Single positivity conditions for spinless fermions on a graph of six sites and seven bonds

The c are fermion operators, and n = c†c. There are N particles. Enclose the lowest eigenvalue E₀ of
  (a) H = 6n₁n₂ + 6n₁n₃ + 6n₂n₃ + 6n₃n₄ + 2n₄n₅ + 2n₄n₆ + 2n₅n₆ + (c†₁c₂ − c†₁c₃ − c†₂c₃ + c†₃c₄ − c†₄c₅ + c†₄c₆ + c†₅c₆ + h.c.); N = 4
  (b) H = 4n₁n₂ + 8n₁n₃ + 8n₂n₃ + 8n₃n₄ + 8n₄n₅ + 8n₄n₆ + 4n₅n₆ − (c†₁c₂ − c†₁c₃ − c†₂c₃ − c†₃c₄ − c†₄c₅ − c†₄c₆ + c†₅c₆ + h.c.); N = 3

Bounds are rounded outwards (lower ones down, upper ones up). Percentages come from the rounded numbers as printed.

(a) H is unchanged by complex conjugation and the site permutation (1 2). Average the ground state over the group that these generate, and write ≃ between operators that then have equal means. Then H ≃ 2c†₁c₂ − 4c†₁c₃ + 2c†₃c₄ − 2c†₄c₅ + 2c†₄c₆ + 2c†₅c₆ + 6n₁n₂ + 12n₁n₃ + 6n₃n₄ + 2n₄n₅ + 2n₄n₆ + 2n₅n₆. The aim is to write this as a constant plus positive multiples of operators P with ⟨P⟩ ≥ 0. Below, |A|² is A†A. The standard conditions D, Q and G are A†A for A made of cc, c†c† and c†c, while T1 and T2 are A†A + AA† for ccc and c†cc.

With inequalities on single sites and bonds, the operators are
  P₁ = Σn − 4 ≃ −4 + 2n₁ + n₃ + n₄ + n₅ + n₆ (mean 0)
  P₂ = (1 − n₁)(1 − n₂) = 1 − n₁ − n₂ + n₁n₂ ≃ 1 − 2n₁ + n₁n₂ (Q)
  P₃ = |n₁(1 − n₂) + c†₁c₂|² = n₁ + n₂ − 2n₁n₂ + (c†₁c₂ + h.c.) ≃ 2n₁ + 2c†₁c₂ − 2n₁n₂
  P₄ = n₁n₃ (D)
  P₅ = (1 − n₁)(1 − n₃) = 1 − n₁ − n₃ + n₁n₃ (Q)
  P₆ = |n₁(1 − n₃) − c†₁c₃|² = n₁ + n₃ − 2n₁n₃ − (c†₁c₃ + h.c.) ≃ n₁ + n₃ − 2c†₁c₃ − 2n₁n₃
  P₇ = n₃n₄ (D)
  P₈ = (1 − n₃)(1 − n₄) = 1 − n₃ − n₄ + n₃n₄ (Q)
  P₉ = |n₃(1 − n₄) + c†₃c₄|² = n₃ + n₄ − 2n₃n₄ + (c†₃c₄ + h.c.) ≃ n₃ + n₄ + 2c†₃c₄ − 2n₃n₄
  P₁₀ = (1 − n₄)(1 − n₅) = 1 − n₄ − n₅ + n₄n₅ (Q)
  P₁₁ = |3n₄(1 − n₅) − c†₄c₅|² = 9n₄ + n₅ − 10n₄n₅ − (3c†₄c₅ + h.c.) ≃ 9n₄ + n₅ − 6c†₄c₅ − 10n₄n₅
  P₁₂ = |5n₄(1 − n₅) − c†₄c₅|² = 25n₄ + n₅ − 26n₄n₅ − (5c†₄c₅ + h.c.) ≃ 25n₄ + n₅ − 10c†₄c₅ − 26n₄n₅
  P₁₃ = (1 − n₄)(1 − n₆) = 1 − n₄ − n₆ + n₄n₆ (Q)
  P₁₄ = |3n₄(1 − n₆) + c†₄c₆|² = 9n₄ + n₆ − 10n₄n₆ + (3c†₄c₆ + h.c.) ≃ 9n₄ + n₆ + 6c†₄c₆ − 10n₄n₆
  P₁₅ = |5n₄(1 − n₆) + c†₄c₆|² = 25n₄ + n₆ − 26n₄n₆ + (5c†₄c₆ + h.c.) ≃ 25n₄ + n₆ + 10c†₄c₆ − 26n₄n₆
  P₁₆ = (1 − n₅)(1 − n₆) = 1 − n₅ − n₆ + n₅n₆ (Q)
  P₁₇ = |n₅(1 − n₆) + c†₅c₆|² = n₅ + n₆ − 2n₅n₆ + (c†₅c₆ + h.c.) ≃ n₅ + n₆ + 2c†₅c₆ − 2n₅n₆
Then 8H ≃ 74P₁ + 64P₂ + 8P₃ + 76P₄ + 52P₅ + 16P₆ + 18P₇ + 46P₈ + 8P₉ + 52P₁₀ + P₁₁ + P₁₂ + 52P₁₃ + P₁₄ + P₁₅ + 32P₁₆ + 8P₁₇ − 2, so E₀ ≥ −1/4 = −0.25.

Allowing triangles too, the new operators are
  P₁₈ = |c₁ + c₂ − c₃|² = n₁ + n₂ + n₃ + (c†₁c₂ − c†₁c₃ − c†₂c₃ + h.c.) ≃ 2n₁ + n₃ + 2c†₁c₂ − 4c†₁c₃
  P₁₉ = n₁n₂n₃ + (1 − n₁)(1 − n₂)(1 − n₃) = 1 − n₁ − n₂ − n₃ + n₁n₂ + n₁n₃ + n₂n₃ ≃ 1 − 2n₁ − n₃ + n₁n₂ + 2n₁n₃ (T1)
  P₂₀ = |c†₄ + c†₅ − c†₆|² = 3 − n₄ − n₅ − n₆ − (c†₄c₅ − c†₄c₆ − c†₅c₆ + h.c.) ≃ 3 − n₄ − n₅ − n₆ − 2c†₄c₅ + 2c†₄c₆ + 2c†₅c₆
Then H ≃ 5P₁ + 7P₇ + P₈ + P₉ + 2P₁₀ + 2P₁₃ + 2P₁₆ + P₁₈ + 6P₁₉ + P₂₀ + 4, so E₀ ≥ 4.

For an upper bound, take the state (unnormalized; a ket lists its sites' occupations, and its own creation operators stand in the order of those sites):
  |110110⟩ + |110101⟩ + 3|110011⟩ + |101110⟩ + |101101⟩ + 4|101011⟩ − 7|100111⟩ − |011110⟩ − |011101⟩ − 4|011011⟩ + 7|010111⟩ on sites 1, 2, 3, 4, 5 and 6, with ⟨c†₁c₂⟩ = −67/145, ⟨c†₁c₃⟩ = ⟨c†₂c₃⟩ = 14/145, ⟨c†₃c₄⟩ = −56/145, ⟨c†₄c₅⟩ = ⟨n₁n₂⟩ = 11/145, ⟨c†₄c₆⟩ = −11/145, ⟨c†₅c₆⟩ = 3/145, ⟨n₁n₃⟩ = ⟨n₂n₃⟩ = 18/145, ⟨n₃n₄⟩ = 4/145, ⟨n₄n₅⟩ = ⟨n₄n₆⟩ = 101/145, ⟨n₅n₆⟩ = 139/145
This gives 2·(−67/145) − 4·(14/145) + 2·(−56/145) − 2·(11/145) + 2·(−11/145) + 2·(3/145) = −68/29 from the hopping and 6·(11/145) + 12·(18/145) + 6·(4/145) + 4·(101/145) + 2·(139/145) = 988/145 from the interaction. So ⟨H⟩ = 648/145 ≤ 4.4690.

Hence 4 ≤ E₀ ≤ 4.4690, a gap of 20% of the energy that the trial state gains by hopping (2.345). Numerically (uncertified) E₀ ≈ 4.4036, so the lower bound has 86% of the slack.

(b) H is unchanged by complex conjugation and the site permutations (1 5 2 6)(3 4) and (1 2). Average the ground state over the group that these generate, and write ≃ between operators that then have equal means. Then H ≃ −4c†₁c₂ + 8c†₁c₃ + 2c†₃c₄ + 8n₁n₂ + 32n₁n₃ + 8n₃n₄.

With inequalities on single sites and bonds, the operators are
  P₁ = n₁n₂ (D)
  P₂ = (1 − n₁)(1 − n₂) = 1 − n₁ − n₂ + n₁n₂ ≃ 1 − 2n₁ + n₁n₂ (Q)
  P₃ = |n₁(1 − n₂) − c†₁c₂|² = n₁ + n₂ − 2n₁n₂ − (c†₁c₂ + h.c.) ≃ 2n₁ − 2c†₁c₂ − 2n₁n₂
  P₄ = n₁n₃ (D)
  P₅ = (1 − n₁)(1 − n₃) = 1 − n₁ − n₃ + n₁n₃ (Q)
  P₆ = |n₁(1 − n₃) + c†₁c₃|² = n₁ + n₃ − 2n₁n₃ + (c†₁c₃ + h.c.) ≃ n₁ + n₃ + 2c†₁c₃ − 2n₁n₃
  P₇ = n₃n₄ (D)
  P₈ = |n₃(1 − n₄) + c†₃c₄|² = n₃ + n₄ − 2n₃n₄ + (c†₃c₄ + h.c.) ≃ 2n₃ + 2c†₃c₄ − 2n₃n₄
Then H ≃ 11P₁ + P₂ + 2P₃ + 34P₄ + 6P₅ + 4P₆ + 10P₇ + P₈ − 7, so E₀ ≥ −7.

Allowing triangles too, the new operators are
  P₉ = Σn − 3 ≃ −3 + 4n₁ + 2n₃ (mean 0)
  P₁₀ = (1 − n₃)(1 − n₄) = 1 − n₃ − n₄ + n₃n₄ ≃ 1 − 2n₃ + n₃n₄ (Q)
  P₁₁ = |c†₁ + c†₂ − c†₃|² = 3 − n₁ − n₂ − n₃ − (c†₁c₂ − c†₁c₃ − c†₂c₃ + h.c.) ≃ 3 − 2n₁ − n₃ − 2c†₁c₂ + 4c†₁c₃
  P₁₂ = n₁n₂n₃ + (1 − n₁)(1 − n₂)(1 − n₃) = 1 − n₁ − n₂ − n₃ + n₁n₂ + n₁n₃ + n₂n₃ ≃ 1 − 2n₁ − n₃ + n₁n₂ + 2n₁n₃ (T1)
Then H ≃ 16P₄ + 9P₇ + P₈ + 5P₉ + P₁₀ + 2P₁₁ + 8P₁₂, so E₀ ≥ 0.

Allowing sums of pairs on triangles too, the new operators are
  P₁₃ = |c†₁c†₂ + c†₁c†₃ + 2c†₂c†₃|² = 6 − 2n₁ − 5n₂ − 5n₃ + n₁n₂ + n₁n₃ + 4n₂n₃ − (2c†₁c₂ − 2c†₁c₃ + c†₂c₃ − n₁c†₂c₃ + 2n₂c†₁c₃ − 2n₃c†₁c₂ + h.c.) ≃ 6 − 7n₁ − 5n₃ − 4c†₁c₂ + 2c†₁c₃ + n₁n₂ + 5n₁n₃ − 2n₁c†₂c₃ + 4n₃c†₁c₂ (Q)
  P₁₄ = |c†₁c†₂ − c†₁c†₃ + c†₂c†₃|² = 3 − 2n₁ − 2n₂ − 2n₃ + n₁n₂ + n₁n₃ + n₂n₃ + (c†₁c₂ + c†₁c₃ + c†₂c₃ − n₁c†₂c₃ − n₂c†₁c₃ − n₃c†₁c₂ + h.c.) ≃ 3 − 4n₁ − 2n₃ + 2c†₁c₂ + 4c†₁c₃ + n₁n₂ + 2n₁n₃ − 4n₁c†₂c₃ − 2n₃c†₁c₂ (Q)
  P₁₅ = |c₂c₁ + 2c₃c₁ + 2c₃c₂|² = n₁n₂ + 4n₁n₃ + 4n₂n₃ + (2n₁c†₂c₃ − 2n₂c†₁c₃ + 4n₃c†₁c₂ + h.c.) ≃ n₁n₂ + 8n₁n₃ + 8n₃c†₁c₂ (D)
  P₁₆ = |c₂c₁ + 2c₃c₁ − 2c₃c₂|² = n₁n₂ + 4n₁n₃ + 4n₂n₃ + (2n₁c†₂c₃ + 2n₂c†₁c₃ − 4n₃c†₁c₂ + h.c.) ≃ n₁n₂ + 8n₁n₃ + 8n₁c†₂c₃ − 8n₃c†₁c₂ (D)
  P₁₇ = |2c†₁c†₂ − c†₁c†₃ + 2c†₂c†₃|² = 9 − 5n₁ − 8n₂ − 5n₃ + 4n₁n₂ + n₁n₃ + 4n₂n₃ + (2c†₁c₂ + 4c†₁c₃ + 2c†₂c₃ − 2n₁c†₂c₃ − 4n₂c†₁c₃ − 2n₃c†₁c₂ + h.c.) ≃ 9 − 13n₁ − 5n₃ + 4c†₁c₂ + 12c†₁c₃ + 4n₁n₂ + 5n₁n₃ − 12n₁c†₂c₃ − 4n₃c†₁c₂ (Q)
Then 84H ≃ 252P₄ + 840P₇ + 84P₈ + 481P₉ + 298P₁₂ + 128P₁₃ + 56P₁₄ + 42P₁₅ + 84P₁₆ + 16P₁₇ + 65, so E₀ ≥ 65/84 ≥ 0.7738.

For an upper bound, fill the orthogonal orbitals (0, 0, 0, 0, −1, 1), (1, 1, −1, 0, 0, 0) and (0, 0, 0, −1, 4, 4). Then γᵢⱼ = ⟨c†ᵢcⱼ⟩ is the sum of vᵢvⱼ/|v|² over the orbitals v, so γ₁₁ = γ₂₂ = γ₃₃ = γ₁₂ = 1/3, γ₄₄ = 1/33, γ₅₅ = γ₆₆ = 65/66, γ₁₃ = γ₂₃ = −1/3, γ₃₄ = 0, γ₄₅ = γ₄₆ = −4/33, γ₅₆ = −1/66. By Wick's theorem, ⟨nᵢnⱼ⟩ = γᵢᵢγⱼⱼ − γᵢⱼ², so ⟨n₁n₂⟩ = ⟨n₁n₃⟩ = ⟨n₂n₃⟩ = 0, ⟨n₃n₄⟩ = 1/99, ⟨n₄n₅⟩ = ⟨n₄n₆⟩ = 1/66, ⟨n₅n₆⟩ = 32/33. This gives −2·(1/3) + 4·(−1/3) + 4·(−4/33) − 2·(−1/66) = −27/11 from the hopping and 8·(1/99) + 16·(1/66) + 4·(32/33) = 416/99 from the interaction. So ⟨H⟩ = 173/99 ≤ 1.7475.

Hence 0.7738 ≤ E₀ ≤ 1.7475, a gap of 40% of the energy that the trial state gains by hopping (2.455). Numerically E₀ ≈ 1.6861, so the lower bound has 94% of the slack.